# Squares built from the electrons' equations of motion: the out-of-plane π electrons of acrylonitrile with its C1–C2 bond stretched to 1.50 Å

Acrylonitrile (C₃H₃N, SMILES C=CC#N, with its heavy atoms numbered from the left), with its C1–C2 bond stretched from 1.33 to 1.50 Å. Bond lengths in Å: C3–N 1.15. We keep 4 electrons in 4 atom-centred combinations of RHF/cc-pVDZ orbitals, and freeze the other 24. They are 1 = p(C1), 2 = p(C2), 3 = p(C3), 4 = p(N). Only the Coulomb integrals (pp|qq) are kept, and the mean field of the others is included in h.

H = Σ h_pq E_pq + ½ Σ (pq|rs) (E_pq E_rs − δ_qr E_ps), where E_pq = a†_p↑ a_q↑ + a†_p↓ a_q↓. It is defined by these rounded integrals, in units of 5 millihartree, with h_pq = h_qp and (pq|rs) = (qp|rs) = (rs|pq). Any others are zero.
h11 = −207, h22 = −248, h33 = −260, h44 = −246, h12 = −23, h13 = 2, h23 = −28, h24 = 8, h34 = −41
(11|11) = 118, (11|22) = 62, (11|33) = 39, (11|44) = 29, (22|22) = 122, (22|33) = 64, (22|44) = 40, (33|33) = 130, (33|44) = 78, (44|44) = 149

Proved bounds are rounded outwards, and the gaps between them come from the printed numbers. Means, estimates and other approximate numbers below are rounded one at a time, so a list of them can miss its exact total in the last digit, and one that shows as zero may just be small. The bounds and gains that are used to compare choices come from unrounded coefficients, so a proof with rounded ones can differ from them. Choices that are combined are tuned again together, so their gains do not simply add.

The aim is to bound the lowest energy E of 4 electrons from below, with one pair of squares for each spin orbital. Write a1 = a_1↑, s1↓ = 2 a†_1↓ a_1↓ − 1, z1 = E_11 − 1, T12 = E_12 + E_21 and |A|² = A†A. In these terms,
H = −649 − 18 z1 − 21 z2 − 14 z3 − 24.5 z4 − 23 T12 + 2 T13 − 28 T23 + 8 T24 − 41 T34 + 59 z1² + 61 z2² + 65 z3² + 74.5 z4² + 62 z1 z2 + 39 z1 z3 + 29 z1 z4 + 64 z2 z3 + 40 z2 z4 + 78 z3 z4

## A trial state

For an upper bound use a Gutzwiller state ψ. Start from the determinant with these molecular orbitals, given as unnormalized combinations of orbitals 1 to 4:
two electrons in each of (−3, 2, 13, 20) and (20, 14, 4, −1)
Expand it in occupations of the original orbitals, and multiply each term by g_p for every doubly occupied p, with g = (0.35, 0.9, 0.95, 0.5).
Summing exactly over its determinants gives, after rounding,
⟨z⟩ ≈ (−0.05, 0.02, −0.05, 0.08), with the variances (0.24, 0.28, 0.35, 0.32)
⟨T12⟩ ≈ 1.63, ⟨T13⟩ ≈ 0.07, ⟨T23⟩ ≈ 0.63, ⟨T24⟩ ≈ −0.06, ⟨T34⟩ ≈ 1.77
and E ≤ −739.66.

## The squares

The commutator [a_p, H] is a sum of hops h_pq a_q, plus a_p times the potential of the other electrons. Take an operator of that form, with adjustable coefficients:
B_p = (φ_p + Δ_p s_p↓) a_p + Σ f_pq a_q, with φ_p = v_p + Σ Λ_pq z_q, and both sums over q ≠ p.
If B_p were exactly [a_p, H − μN], and removing an electron from p and adding one to it each cost a sharp energy w, measured from the chemical potential μ, then w a_p + B_p and w a_p† − B_p† would both annihilate the ground state. Scaling w and B_p together only changes the weight of their squares, so our w needn't be that energy. So let G_p be (|w a_p + B_p|² + |w a_p† − B_p†|²)/4w, plus the same with the spins exchanged. Its terms with six fermion operators cancel, and expanding gives
G_p = w/2 + ½ Σ f_pq (1 − Λ_pq/2w) T_pq + Δ_p (2 z_p² − 1) + (1 + Δ_p/w) φ_p z_p + (Σ f_pq² + Δ_p² + φ_p²)/2w ≥ 0.
We allow an f_pq only where h_pq isn't zero. Then f_pq + f_qp ≈ 2 h_pq would pay for a whole hop, though it is usually best to pay for only part. Each Δ_p takes 2 Δ_p z_p² out of the repulsion, and the constant is least when w² ≈ Σ f_pq² + Δ_p² + v_p². Whatever hopping is left over can still be bounded by filling levels, and whatever repulsion is left over can be dropped, so long as it stays positive.

## Using only each orbital's own repulsion

Begin with every Λ = 0. For charges that add up to zero, the repulsion is at least about 23.0 Σ z², so equal Δ could be at most about 11.5. Tuning all the coefficients numerically, and keeping the best of five attempts after rounding, gives
w1 = 35.3, B1 = (4.6 + 21.4 s1↓) a1 − 27.9 a2 − 0.1 a3
w2 = 18.2, B2 = (−1.1 + 5.1 s2↓) a2 − 14.4 a1 − 9.7 a3 + 1.7 a4
w3 = 61.1, B3 = (1.3 + 14.3 s3↓) a3 − 0.2 a1 − 32.5 a2 − 49.8 a4
w4 = 18.3, B4 = (−1.5 + 10.5 s4↓) a4 + 1.7 a2 − 14.9 a3

Expanded and rounded, without the terms that round to zero, these give
G1 ≈ 14.1 + 7.4 z1 − 14 T12 − 0.1 T13 + 42.8 z1²
G2 ≈ 13.1 − 1.4 z2 − 7.2 T12 − 4.9 T23 + 0.9 T24 + 10.2 z2²
G3 ≈ 46.9 + 1.6 z3 − 0.1 T13 − 16.3 T23 − 24.9 T34 + 28.6 z3²
G4 ≈ 7.9 − 2.4 z4 + 0.9 T24 − 7.5 T34 + 21 z4²

What the unrounded G leave is
H − Σ G ≈ −730.9 − 25.4 z1 − 19.6 z2 − 15.6 z3 − 22.1 z4 − 1.9 T12 + 2.2 T13 − 6.9 T23 + 6.3 T24 − 8.7 T34 + 16.2 z1² + 50.8 z2² + 36.4 z3² + 53.5 z4² + 62 z1 z2 + 39 z1 z3 + 29 z1 z4 + 64 z2 z3 + 40 z2 z4 + 78 z3 z4
Exact elimination shows that its quadratic part W(z), before rounding, is nonnegative for charges that add up to zero, so we can drop the square W(z − m), with the tuned centre m = (−0.08, 0.04, 0, 0.04), which has the same sum as z. With the unrounded coefficients, that leaves a constant of at least −656.11 and a matrix of terms in the E_pq whose eigenvalues, rounded down, are −26.61, −23.43, −23.38 and −1.45. Filling the lowest gives E ≥ −656.11 − 2·26.61 − 2·23.43 = −756.19.

The lower bound is at most 16.53 below the upper bound. Evaluating each nonnegative part in ψ shows where that slack lies.

| part | slack |
| --- | --- |
| G1 | 1.55 |
| G2 | 1.19 |
| G3 | 2.62 |
| G4 | 1.33 |
| the dropped square W(z − m) | 7.53 |
| the one-electron part, above its minimum | 2.31 |

## Adding the other orbitals' charges

The Δ are limited by the patterns of charges on which W nearly vanishes, and it is smallest on about (0.7, −1.0, 1.0, −0.7). These squares make each charge fluctuate, but say nothing about how different charges are correlated, so the bound acts as if they fluctuated together in the cheapest way. A term Λ_pq lets G_p limit the covariance of z_p and z_q, so it should help most where the covariance that the bound assumes is furthest from that in ψ. The table has every pair. The last column is the gain from allowing that pair's two Λ (computed, allowing several squares for each orbital, and not proved).

| pair | covariance that the bound assumes | in ψ | gain |
| --- | --- | --- | --- |
| 1–2 | −0.26 | −0.22 | 2.19 |
| 1–3 | 0.27 | −0.01 | 3.73 |
| 1–4 | −0.20 | −0.02 | 2.93 |
| 2–3 | −0.37 | −0.05 | 3.72 |
| 2–4 | 0.28 | −0.01 | 4.00 |
| 3–4 | −0.29 | −0.29 | 2.59 |

A pair can help with others though not alone, so we start from all those in the table, and leave out each in turn, smallest gain first, if 90% of their combined gain remains. With several squares still allowed, all the pairs in the table would together gain about 6.42, and 1–3 and 2–3 alone give 5.94 of that. Tuning again as before, with just one G for each orbital, gives
w1 = 14.6, B1 = (1.9 + 9.7 s1↓ − 2.7 z3) a1 − 10.8 a2 + 0.3 a3
w2 = 45.2, B2 = (−2.7 + 17.3 s2↓ + 4.5 z3) a2 − 33.5 a1 − 23.6 a3 + 4.1 a4
w3 = 77.5, B3 = (3.5 + 28.6 s3↓ + 44.7 z1 + 50.4 z2) a3 + 1.1 a1 − 28.7 a2 − 62 a4
w4 = 2, B4 = (−0.2 + 1.1 s4↓) a4 + 0.2 a2 − 1.6 a3

Expanded and rounded, without the terms that round to zero, these give
G1 ≈ 4.9 + 3.2 z1 − 0.4 z3 − 5.4 T12 + 0.2 T13 + 19.4 z1² + 0.2 z3² − 4.5 z1 z3
G2 ≈ 27.5 − 3.7 z2 − 0.3 z3 − 16.8 T12 − 11.2 T23 + 2.1 T24 + 34.6 z2² + 0.2 z3² + 6.2 z2 z3
G3 ≈ 45.6 + 2 z1 + 2.3 z2 + 4.8 z3 + 0.4 T13 − 9.7 T23 − 31 T34 + 12.9 z1² + 16.4 z2² + 57.2 z3² + 29.1 z1 z2 + 61.2 z1 z3 + 69 z2 z3
G4 ≈ 0.9 − 0.3 z4 + 0.1 T24 − 0.8 T34 + 2.2 z4²

What the unrounded G leave is
H − Σ G ≈ −727.9 − 23.2 z1 − 19.5 z2 − 18.2 z3 − 24.2 z4 − 0.9 T12 + 1.4 T13 − 7.1 T23 + 5.9 T24 − 9.2 T34 + 26.7 z1² + 10 z2² + 7.3 z3² + 72.3 z4² + 32.9 z1 z2 − 17.7 z1 z3 + 29 z1 z4 − 11.2 z2 z3 + 40 z2 z4 + 78 z3 z4
Exact elimination shows that its quadratic part W(z), before rounding, is nonnegative for charges that add up to zero, so we can drop the square W(z − m), with the tuned centre m = (0.01, −0.07, −0.01, 0.07), which has the same sum as z. With the unrounded coefficients, that leaves a constant of at least −657.98 and a matrix of terms in the E_pq whose eigenvalues, rounded down, are −24.83, −22.55, −22.4 and −0.29. Filling the lowest gives E ≥ −657.98 − 2·24.83 − 2·22.55 = −752.74.

The lower bound is at most 13.08 below the upper bound. Evaluating each nonnegative part in ψ shows where that slack lies.

| part | slack |
| --- | --- |
| G1 | 0.93 |
| G2 | 2.61 |
| G3 | 2.04 |
| G4 | 0.14 |
| the dropped square W(z − m) | 5.07 |
| the one-electron part, above its minimum | 2.28 |
| rounding of the total and of the rows above | 0.01 |

## Result

So −752.74 ≤ E ≤ −739.66 is proved for this Hamiltonian. The window is 13.08 wide (about 65 millihartree). Diagonalizing in floating point gives E ≈ −740.16, which isn't part of the proof.

# The same method for the out-of-plane π electrons of acrylonitrile with its C1–C2 bond stretched to 2.00 Å

Acrylonitrile (C₃H₃N, SMILES C=CC#N, with its heavy atoms numbered from the left), with its C1–C2 bond stretched from 1.33 to 2.00 Å. Bond lengths in Å: C3–N 1.15. We keep 4 electrons in 4 atom-centred combinations of RHF/cc-pVDZ orbitals, and freeze the other 24. They are 1 = p(C1), 2 = p(C2), 3 = p(C3), 4 = p(N). Only the Coulomb integrals (pp|qq) are kept, and the mean field of the others is included in h.

H = Σ h_pq E_pq + ½ Σ (pq|rs) (E_pq E_rs − δ_qr E_ps), where E_pq = a†_p↑ a_q↑ + a†_p↓ a_q↓. It is defined by these rounded integrals, in units of 5 millihartree, with h_pq = h_qp and (pq|rs) = (qp|rs) = (rs|pq). Any others are zero.
h11 = −182, h22 = −239, h33 = −257, h44 = −247, h12 = −11, h13 = 1, h14 = 1, h23 = −28, h24 = 8, h34 = −42
(11|11) = 114, (11|22) = 50, (11|33) = 34, (11|44) = 26, (22|22) = 116, (22|33) = 63, (22|44) = 39, (33|33) = 130, (33|44) = 78, (44|44) = 149

The aim is to bound the lowest energy E of 4 electrons from below, with one pair of squares for each spin orbital. Write a1 = a_1↑, s1↓ = 2 a†_1↓ a_1↓ − 1, z1 = E_11 − 1, T12 = E_12 + E_21 and |A|² = A†A. In these terms,
H = −635 − 15 z1 − 29 z2 − 17 z3 − 29.5 z4 − 11 T12 + T13 + T14 − 28 T23 + 8 T24 − 42 T34 + 57 z1² + 58 z2² + 65 z3² + 74.5 z4² + 50 z1 z2 + 34 z1 z3 + 26 z1 z4 + 63 z2 z3 + 39 z2 z4 + 78 z3 z4

## A trial state

For an upper bound use a Gutzwiller state ψ. Start from the determinant with these molecular orbitals, given as unnormalized combinations of orbitals 1 to 4:
two electrons in each of (−5, 3, 13, 20) and (20, 12, 5, 1)
Expand it in occupations of the original orbitals, and multiply each term by g_p for every doubly occupied p, with g = (0.15, 0.75, 0.95, 0.5).
Summing exactly over its determinants gives, after rounding,
⟨z⟩ ≈ (−0.05, 0.02, −0.05, 0.08), with the variances (0.11, 0.19, 0.36, 0.32)
⟨T12⟩ ≈ 1.15, ⟨T13⟩ ≈ 0.06, ⟨T14⟩ ≈ −0.46, ⟨T23⟩ ≈ 0.75, ⟨T24⟩ ≈ −0.05, ⟨T34⟩ ≈ 1.73
and E ≤ −710.71.

## Using only each orbital's own repulsion

Begin with every Λ = 0. For charges that add up to zero, the repulsion is at least about 23.4 Σ z², so equal Δ could be at most about 11.7. Tuning all the coefficients numerically, and keeping the best of five attempts after rounding, gives
w1 = 30.9, B1 = (9.7 + 26.2 s1↓) a1 − 15.5 a2 − 1.4 a3 + 4.2 a4
w2 = 4.7, B2 = (−1 + 3 s2↓) a2 − 2.4 a1 − 2.7 a3 + 0.4 a4
w3 = 62.1, B3 = (2.5 + 14.8 s3↓) a3 − 2.8 a1 − 35.2 a2 − 48.9 a4
w4 = 18.2, B4 = (−2.2 + 10.7 s4↓) a4 + 2.5 a1 + 1.7 a2 − 14.3 a3

Expanded and rounded, without the terms that round to zero, these give
G1 ≈ 6.1 + 17.9 z1 − 7.8 T12 − 0.7 T13 + 2.1 T14 + 52.4 z1²
G2 ≈ 1.8 − 1.6 z2 − 1.2 T12 − 1.4 T23 + 0.2 T24 + 6 z2²
G3 ≈ 47.4 + 3.1 z3 − 1.4 T13 − 17.6 T23 − 24.5 T34 + 29.6 z3²
G4 ≈ 7.5 − 3.5 z4 + 1.3 T14 + 0.9 T24 − 7.2 T34 + 21.4 z4²

What the unrounded G leave is
H − Σ G ≈ −697.8 − 32.9 z1 − 27.4 z2 − 20.1 z3 − 26 z4 − 2.1 T12 + 3.1 T13 − 2.4 T14 − 9.1 T23 + 7 T24 − 10.4 T34 + 4.6 z1² + 52 z2² + 35.4 z3² + 53.1 z4² + 50 z1 z2 + 34 z1 z3 + 26 z1 z4 + 63 z2 z3 + 39 z2 z4 + 78 z3 z4
Exact elimination shows that its quadratic part W(z), before rounding, is nonnegative for charges that add up to zero, so we can drop the square W(z − m), with the tuned centre m = (0.21, 0.02, −0.42, 0.19), which has the same sum as z. With the unrounded coefficients, that leaves a constant of at least −565.72 and a matrix of terms in the E_pq whose eigenvalues, rounded down, are −40.28, −40.05, −39.94 and −11.87. Filling the lowest gives E ≥ −565.72 − 2·40.28 − 2·40.05 = −726.38.

The lower bound is at most 15.67 below the upper bound.

| part | slack |
| --- | --- |
| G1 | 1.42 |
| G2 | 0.56 |
| G3 | 2.45 |
| G4 | 1.22 |
| the dropped square W(z − m) | 7.65 |
| the one-electron part, above its minimum | 2.35 |
| rounding of the total and of the rows above | 0.02 |

## Adding the other orbitals' charges

The Δ are limited by the patterns of charges on which W nearly vanishes, and it is smallest on about (−0.6, 0.0, 1.0, −0.4). The table has every pair. The last column is the gain from allowing that pair's two Λ (computed, allowing several squares for each orbital, and not proved).

| pair | covariance that the bound assumes | in ψ | gain |
| --- | --- | --- | --- |
| 1–2 | −0.11 | −0.09 | 1.58 |
| 1–3 | 0.15 | −0.01 | 2.40 |
| 1–4 | −0.11 | −0.01 | 1.74 |
| 2–3 | −0.25 | −0.07 | 2.33 |
| 2–4 | 0.19 | −0.03 | 3.15 |
| 3–4 | −0.28 | −0.28 | 2.42 |

A pair can help with others though not alone, so we start from all those in the table, and leave out each in turn, smallest gain first, if 90% of their combined gain remains. With several squares still allowed, all the pairs in the table would together gain about 4.59, and 2–4 and 3–4 alone give 4.37 of that. Tuning again as before, with just one G for each orbital, gives
w1 = 27.2, B1 = (7.9 + 23.8 s1↓) a1 − 12.8 a2 − a3 + 2.3 a4
w2 = 12.3, B2 = (−2.2 + 8.3 s2↓ − 4.2 z4) a2 − 5.8 a1 − 6.7 a3 + 1.2 a4
w3 = 64.5, B3 = (3.1 + 18.8 s3↓ + 9.3 z4) a3 − 2.3 a1 − 35.4 a2 − 47.6 a4
w4 = 43, B4 = (−4 + 28.1 s4↓ − 6.9 z2 + 14.9 z3) a4 + 3.7 a1 + 3.7 a2 − 28.3 a3

Expanded and rounded, without the terms that round to zero, these give
G1 ≈ 4.5 + 14.8 z1 − 6.4 T12 − 0.5 T13 + 1.2 T14 + 47.6 z1²
G2 ≈ 4.1 − 3.7 z2 + 0.8 z4 − 2.9 T12 − 3.4 T23 + 0.7 T24 + 16.6 z2² + 0.7 z4² − 7 z2 z4
G3 ≈ 43.6 + 4 z3 + 0.4 z4 − 1.2 T13 − 17.7 T23 − 22.1 T34 + 37.6 z3² + 0.7 z4² + 12 z3 z4
G4 ≈ 12.4 + 0.6 z2 − 1.4 z3 − 6.6 z4 + 1.9 T14 + 2 T24 − 11.7 T34 + 0.6 z2² + 2.6 z3² + 56.2 z4² − 2.4 z2 z3 − 11.4 z2 z4 + 24.6 z3 z4

What the unrounded G leave is
H − Σ G ≈ −699.6 − 29.8 z1 − 26 z2 − 19.6 z3 − 24.1 z4 − 1.7 T12 + 2.7 T13 − 2 T14 − 7 T23 + 5.3 T24 − 8.2 T34 + 9.4 z1² + 40.8 z2² + 24.8 z3² + 16.9 z4² + 50 z1 z2 + 34 z1 z3 + 26 z1 z4 + 65.4 z2 z3 + 57.4 z2 z4 + 41.4 z3 z4
Exact elimination shows that its quadratic part W(z), before rounding, is nonnegative for charges that add up to zero, so we can drop the square W(z − m), with the tuned centre m = (0.2, 0.17, −0.18, −0.19), which has the same sum as z. With the unrounded coefficients, that leaves a constant of at least −604.74 and a matrix of terms in the E_pq whose eigenvalues, rounded down, are −29.28, −29.25, −29.25 and −7.09. Filling the lowest gives E ≥ −604.74 − 2·29.28 − 2·29.25 = −721.8.

The lower bound is at most 11.09 below the upper bound.

| part | slack |
| --- | --- |
| G1 | 1.41 |
| G2 | 1.85 |
| G3 | 2.44 |
| G4 | 3.54 |
| the dropped square W(z − m) | 0.19 |
| the one-electron part, above its minimum | 1.67 |
| rounding of the total and of the rows above | −0.01 |

## Result

So −721.80 ≤ E ≤ −710.71 is proved for this Hamiltonian. The window is 11.09 wide (about 55 millihartree). Diagonalizing in floating point gives E ≈ −711.36, which isn't part of the proof.